An electron and a repulsive charge in a disc with a magnetic field and a flux line: local-energy bounds

In effective atomic units, H = ½(−i∇ + A)² + 1/r acts in the 2D continuum region r < 1.5, with ψ = 0 at r = 1.5. The vector potential A_φ = r + 0.5/r describes a uniform field B = 2 and a line of 0.5 flux quanta at the centre. States go as e^(imφ). The wave function is regular at r = 0. Bound E, the lowest level with m = 0, from both sides. Levels are counted within that sector.

Bounds, including intermediate ones, are rounded outwards (lower ones down, upper ones up). Gaps and shortfalls come from the printed numbers.

Here ½(m/r + A_φ)² = 0.125/r² + 0.5 + ½r², so the kinetic energy has angular momentum 1/2. Since 1/r + 0.5 + ½r² ≥ 2, and the lowest level without it is at least 2.193, E ≥ 4.193.

Put r = 1.5x and write the radial function as r^(1/2) f(x). On 0 < x < 1,
  Hf = [−16x f″ − 32f′ + (48 + 36x + 81x³)f]/(72x).
The boundary condition is f(1) = 0. If f > 0 inside, E lies between the extremes of the local energy e = Hf/f (Barta). For e to stay finite, f needs f′(0) = (3/2)f(0) (the cusp) and f″(1) = −2f′(1).

Degree 3 allows:
  f = (1 − x)(2 + 5x − 4x²) = 2 + 3x − 9x² + 4x³,
  f′ = 3 − 18x + 12x²,
  f″ = −18 + 24x,
  72x·Hf = 1080x − 1092x² + 30x³ + 387x⁴ − 729x⁵ + 324x⁶,
  e = (360 − 4x + 6x² + 135x³ − 108x⁴)/(48 + 120x − 96x²).
Expand both polynomials in x^j(1 − x)^(4 − j):
j | numerator | denominator | ratio
0 | 360 | 48 | 7.50
1 | 1436 | 312 | 4.60
2 | 2154 | 552 | 3.90
3 | 1575 | 360 | 4.38
4 | 389 | 72 | 5.40
The denominators are positive, so f has no other zero and e is a weighted mean of the ratios. Rows 2 and 0 prove 3.90 ≤ E ≤ 7.50.

Degree 7 does better:
  f = (1 − x)(6 + 15x + x² − 14x³ − 11x⁴ + 19x⁵ − 6x⁶) = 6 + 9x − 14x² − 15x³ + 3x⁴ + 30x⁵ − 25x⁶ + 6x⁷,
  f′ = 9 − 28x − 45x² + 12x³ + 150x⁴ − 150x⁵ + 42x⁶,
  f″ = −28 − 90x + 36x² + 600x³ − 750x⁴ + 252x⁵,
  72x·Hf = 1992x + 2532x² − 1698x³ − 14067x⁴ + 17214x⁵ − 6711x⁶ − 369x⁷ + 2646x⁸ − 2025x⁹ + 486x¹⁰,
  e = (664 + 1508x + 942x² − 3747x³ + 1991x⁴ − 246x⁵ − 369x⁶ + 513x⁷ − 162x⁸)/(144 + 360x + 24x² − 336x³ − 264x⁴ + 456x⁵ − 144x⁶).
Expand both polynomials in x^j(1 − x)^(8 − j):
j | numerator | denominator | ratio
0 | 664 | 144 | 4.611
1 | 6820 | 1512 | 4.511
2 | 30090 | 6576 | 4.576
3 | 70757 | 15432 | 4.585
4 | 96646 | 21096 | 4.581
5 | 79052 | 17184 | 4.600
6 | 37759 | 8232 | 4.587
7 | 9786 | 2160 | 4.531
8 | 1094 | 240 | 4.558
Rows 1 and 0, rounded outwards, prove 4.510 ≤ E ≤ 4.612. Subdivision sharpens that to 4.551 ≤ E ≤ 4.612, with e least near x = 0.94.

The next level in the sector is Δ ≈ 7.07 higher. Polynomials fitted to flatten e about a numerical solution's energy, checked exactly, give:
degree | lower | upper | gap/Δ | seconds
5 | 4.49 | 4.67 | 0.025 | 0.01
7 | 4.5757 | 4.5793 | 5.1e-4 | 0.01
9 | 4.57738 | 4.57756 | 2.5e-5 | 0.01
11 | 4.5774667 | 4.5774717 | 7.1e-7 | 0.02

At E ≈ 4.577 the eigenfunction's series begins 1 + 1.5x − 2.31x² − 2.87x³ + 1.94x⁴ + 2.20x⁵, and f/6 begins 1 + 1.5x − 2.33x² − 2.5x³ + 0.5x⁴ + 5x⁵. The printed f of degree 7 has ⟨r⟩ ≈ 0.7900, against 0.7900 for the eigenfunction (both uncertified). Its bounds are 0.0086 Δ apart, while its mean energy is only 4.1e-7 Δ above E (from unrounded values). The comparison bound falls short of the best upper bound by 0.054 Δ (potential's minimum).

Local-energy bounds on the same level with ∂ψ/∂r = −σψ at r = 1.5:
σ | lower | upper
0 | 2.4743 | 2.4744
0.7 | 2.9627 | 2.9628
7 | 4.1353 | 4.1354
∞ (ψ = 0) | 4.5774 | 4.5775